Two-electron density-matrix bounds for propadienone (H₂CCCO), (12e, 11o)

The model geometry is planar Cs, with these bond lengths in Å: C1–C2 1.31; C2–C3 1.27; C3–O 1.17; C1–H1 1.08; C1–H2 1.08. Angles: C3–C2–C1 160°, O–C3–C2 169°, H1–C1–C2 121°, H2–C1–C2 123°. Dihedrals: O–C3–C2–C1 180°, C3–C2–C1–H1 180°. H is the Coulomb Hamiltonian of 12 electrons in the 11 natural orbitals of a ¹A′ CASSCF/cc-pVDZ solution, with 8 inner orbitals (8 a′) kept full. This finite model is defined by its integrals in double precision, and its lower bounds say nothing about the continuum.

Orbitals (Cs labels; main atomic weights):
1 (a′): σ(C1–C2); C2 2p 27%, C1 2s 23%, C1 2p 23%
2 (a′): in-plane π(C3–O); O 2p 49%, C3 2p 31%
3 (a′): σ(C1–H2); C1 2p 48%, H2 1s 33%
4 (a″): π(C2–C3, C3–O); O 2p 43%, C3 2p 36%
5 (a′): mixed; C2 2p 51%, O 2p 30%
6 (a″): π(C1–C2); C1 2p 39%, C2 2p 35%
7 (a″): π*(C1–C2, C3–O); C1 2p 42%, C3 2p 25%, O 2p 19%
8 (a′): in-plane π*(C2–C3, C3–O); C3 2p 48%, C2 2p 29%
9 (a″): π*(C–C, C–O); C3 2p 37%, C2 2p 35%
10 (a′): σ*(C1–H2); H2 1s 42%, C1 2s 28%
11 (a′): σ*(C1–C2); C1 2p 37%, C2 2s 29%, C2 2p 12%

The determinant Φ with occupations |22222200000⟩ lies at −189.5462 hartree. E is H's lowest singlet eigenvalue, in millihartree (mEh) from there, and −E will be called the correlation energy. How closely does each positivity condition bound E, and what does it forbid?

Energy bounds are rounded outwards (lower ones down, upper ones up). The gaps and percentages that follow come from the printed numbers, and are rounded down where marked ≥.

⟨H⟩ is linear in the one- and two-electron density matrices (the moments), so its minimum under conditions that every state obeys is a lower bound, here certified in interval arithmetic. The minimizing moments are called the optimum. With annihilators a, occupations n = a†a and their total N, ⟨B†B⟩ ≥ 0 for any linear combination B of monomials aa (D), a†a† (Q) or a†a (G). For aaa (T1) or a†aa (T2), the three-electron terms cancel in ⟨B†B + BB†⟩ ≥ 0. The moments are spin-invariant, and obey the sum rules ⟨X(N − 12)⟩ = ⟨XS_z⟩ = 0 for X = 1 or a†a. So the 12 electrons form 21 singlet and 45 triplet pairs, and the 10 holes 15 and 30. The 1,969 distinct moments fill blocks of these sizes.
operators | A′ | A″
D, Q, spin 0 | 38 | 28
D, Q, spin 1 | 27 | 28
G, spin 0 | 65 | 56
G, spin 1 | 65 | 56
T1, spin 1/2 | 224 | 216
T1, spin 3/2 | 77 | 88
T2, spin 1/2 | 679 | 652
T2, spin 3/2 | 301 | 304

H couples Φ by V = 108 mEh to a function with occupations |22222020000⟩ that lies Δ = 589 above it, so those two alone reach about Δ/2 − √(V² + Δ²/4) = −19. Full CI (30,632 ¹A′ functions) gives a state Ψ with the leading weights |22222200000⟩ 0.878, |22222020000⟩ 0.025, |22220202000⟩ 0.016, |22212110100⟩ 0.012, |22202220000⟩ 0.0052, |22221111000⟩ 0.0050 and occupations 1.984, 1.980, 1.979, 1.950, 1.948, 1.902, 0.106, 0.072, 0.042, 0.021, 0.016. Ψ proves E ≤ −160.356 and is numerically exact, so a lower bound's gap to that is its own slack. Among cheaper upper bounds, CISD (258 functions) gives −143.7, CISDT (1,762 functions) gives −149.5 and CISDTQ (6,824 functions) gives −159.65.

In the ladder, Pauli caps each spin orbital at one electron. An eigenvalue is the least value of a condition's mean square over B with coefficients of norm 1, and the last column has those below −10⁻⁵ of the next two conditions, at each optimum.
conditions | E ≥ | gap | gap over −E | seconds | eigenvalues
D | −14262 | 14101.644 | 8794% | 2.4 | Q −5.0, G −30
D+Pauli | −10080 | 9919.644 | 6186% | 2.7 | Q −1.0, G −10
DQ | −2575 | 2414.644 | 1506% | 2.6 | G −3.9, T1 −0.50
DG | −207.9 | 47.544 | 30% | 3.1 | Q −0.055, T1 −0.054
DQG | −191.9 | 31.544 | 20% | 3.5 | T1 −0.013, T2 −0.025
DQG+T1 | −175.70 | 15.344 | 9.6% | 7.7 | T2 −0.011
DQG+T2 | −161.682 | 1.326 | 0.83% | 95 | T1 −0.00002
DQG+T1+T2 | −161.682 | 1.326 | 0.83% | 110 | –

D alone lets orbital 1 [σ(C1–C2)] hold 5.15 electrons, and Pauli closes 30% of the D gap.

The D+Pauli optimum violates Q, for example on orbital 1 [σ(C1–C2)]. For B = a†₁↑a†₁↓, B†B = (1−n₁↑)(1−n₁↓) = 1 − n₁↑ − n₁↓ + n₁↑n₁↓ has the mean 0.002 in Ψ, but −0.903 in that optimum. In all, Q closes 76% of the D+Pauli gap. Imposing this inequality alone gives E ≥ −10008, or 1.0% of the gain from Q.

The DQ optimum violates G, for example on orbitals 3 [σ(C1–H2)], 6 [π(C1–C2)] and 9 [π*(C–C, C–O)]. Take B₁ = a†₆↑a₃↑ and B₂ = a†₉↑a₃↑.
rounded mean of | Ψ | DQ
B₁†B₁ = n₃↑(1−n₆↑) = n₃↑ − n₃↑n₆↑ | 0.048 | −0.143
B₂†B₂ = n₃↑(1−n₉↑) = n₃↑ − n₃↑n₉↑ | 0.969 | −0.170
B₁†B₂ = −n₃↑a†₉↑a₆↑ | 0.000 | −0.610
The last column's −0.170 for B₂ is already impossible, and the cross term makes it worse. For B = B₁ + B₂, ⟨B†B⟩ = −0.143 − 0.170 − 2×0.610 = −1.533, against 1.017 in Ψ. In all, G closes 99% of the DQ gap. Imposing this 2×2 block alone gains next to nothing. All of G on these 3 orbitals gives E ≥ −2572, or 0.1% of the gain from G.

The DG optimum violates Q, for example on orbitals 2 [in-plane π(C3–O)], 5 [mixed] and 8 [in-plane π*(C2–C3, C3–O)]. Take B₁ = a†₈↑a†₈↓, B₂ = a†₅↑a†₅↓ and B₃ = a†₂↑a†₂↓.
rounded mean of | Ψ | DG
B₁†B₁ = (1−n₈↑)(1−n₈↓) = 1 − n₈↑ − n₈↓ + n₈↑n₈↓ | 0.951 | 0.945
B₂†B₂ = (1−n₅↑)(1−n₅↓) = 1 − n₅↑ − n₅↓ + n₅↑n₅↓ | 0.018 | 0.033
B₃†B₃ = (1−n₂↑)(1−n₂↓) = 1 − n₂↑ − n₂↓ + n₂↑n₂↓ | 0.003 | 0.007
B₁†B₂ = a₈↓a₈↑a†₅↑a†₅↓ = a†₅↑a†₅↓a₈↓a₈↑ | −0.127 | −0.154
B₁†B₃ = a₈↓a₈↑a†₂↑a†₂↓ = a†₂↑a†₂↓a₈↓a₈↑ | −0.049 | −0.093
B₂†B₃ = a₅↓a₅↑a†₂↑a†₂↓ = a†₂↑a†₂↓a₅↓a₅↑ | 0.007 | −0.009
For B = B₁ + 3B₂ + 4B₃, the last column gives ⟨B†B⟩ = 0.945 + 9×0.033 + 16×0.007 − 6×0.154 − 8×0.093 − 24×0.009 = −0.530, against 0.175 in Ψ. In all, Q closes 34% of the DG gap. Imposing this 3×3 block alone gives E ≥ −207.3, or 3.8% of the gain from Q. All of Q on these 3 orbitals gives E ≥ −206.6, or 8.1% of that gain.

The DQG optimum violates T1, for example on orbitals 2 [in-plane π(C3–O)], 5 [mixed] and 8 [in-plane π*(C2–C3, C3–O)]. For B = a₈↑a₅↑a₂↑ (braces are anticommutators), {B†, B} = n₂↑n₅↑n₈↑ + (1−n₂↑)(1−n₅↑)(1−n₈↑) = 1 − n₂↑ − n₅↑ − n₈↑ + n₂↑n₅↑ + n₂↑n₈↑ + n₅↑n₈↑ has the mean 0.003 in Ψ, but −0.005 in that optimum. In all, T1 closes 51% of the DQG gap. Imposing this inequality alone gives E ≥ −191.3, or 3.7% of the gain from T1. All of T1 on these 3 orbitals gives E ≥ −191.2, or 4.3% of that gain.

The DQG optimum violates T2, for example on orbitals 5 [mixed], 7 [π*(C1–C2, C3–O)], 8 [in-plane π*(C2–C3, C3–O)] and 9 [π*(C–C, C–O)]. Take B₁ = a†₇↓a₈↑a₅↑ and B₂ = a†₉↓a₈↑a₅↑.
rounded mean of | Ψ | DQG
{B₁†, B₁} = n₅↑(1−n₇↓)n₈↑ + (1−n₅↑)n₇↓(1−n₈↑) = n₇↓ − n₅↑n₇↓ + n₅↑n₈↑ − n₇↓n₈↑ | 0.0083 | −0.0002
{B₂†, B₂} = n₅↑n₈↑(1−n₉↓) + (1−n₅↑)(1−n₈↑)n₉↓ | 0.0091 | −0.0010
{B₁†, B₂} = −[n₅↑n₈↑ − (1−n₅↑)(1−n₈↑)]a†₉↓a₇↓ = (1 − n₅↑ − n₈↑)a†₉↓a₇↓ | −0.0017 | −0.0029
The last column's −0.0010 for B₂ is already impossible, and the cross term makes it worse. For B = B₁ + B₂, ⟨B†B + BB†⟩ = −0.0002 − 0.0010 − 2×0.0029 = −0.0070, against 0.0140 in Ψ. In all, T2 closes 96% of the DQG gap. Imposing this 2×2 block alone gains next to nothing. All of T2 on these 4 orbitals gives E ≥ −191.5, or 1.3% of the gain from T2.

T2 closes 91% of the DQG+T1 gap. Its eigenvalue −0.011 at that optimum belongs to B = 0.33 a†₅↓a₈↑a₂↓ + 0.30 a†₅↑a₈↑a₂↑ + 0.29 a†₂↑a₈↑a₅↑ − 0.29 n₅↑a₈↑ + 0.26 n₈↓a₈↑ + …

The optima's moments, here and above, are uncertified. In this selection, n with no arrow counts both spins, and S is an orbital's spin.
rounded mean of | Ψ | DQG+T1+T2 | DQG+T1 | DQG | DQ
n₁ | 1.984 | 1.983 | 1.981 | 1.978 | 1.035
n₂ | 1.980 | 1.979 | 1.972 | 1.966 | 1.156
n₃ | 1.979 | 1.978 | 1.973 | 1.974 | 1.026
n₄ | 1.950 | 1.948 | 1.944 | 1.941 | 1.085
n₅ | 1.948 | 1.945 | 1.932 | 1.916 | 1.494
n₆ | 1.902 | 1.900 | 1.891 | 1.886 | 1.121
n₇ | 0.106 | 0.110 | 0.140 | 0.164 | 1.035
n₈ | 0.072 | 0.074 | 0.080 | 0.075 | 1.088
n₉ | 0.042 | 0.043 | 0.046 | 0.055 | 1.002
n₁₀ | 0.021 | 0.021 | 0.022 | 0.025 | 0.989
n₁₁ | 0.016 | 0.017 | 0.018 | 0.022 | 0.969
a†₇↑a†₇↓a₆↓a₆↑ | −0.155 | −0.157 | −0.168 | −0.172 | 0.005
a†₈↑a†₈↓a₅↓a₅↑ | −0.127 | −0.128 | −0.131 | −0.137 | 0.008
a†₇↑a†₇↓a₄↓a₄↑ | −0.072 | −0.073 | −0.072 | −0.065 | −0.012
S₇·S₉ | −0.012 | −0.012 | −0.010 | −0.010 | 0.033
S₄·S₆ | −0.009 | −0.009 | −0.006 | −0.005 | 0.003

So −161.682 ≤ E ≤ −160.356. CISD provably holds at least 143.7/191.9 ≥ 74.8% of the correlation energy by DQG, and 143.7/161.682 ≥ 88.8% by DQG+T1+T2.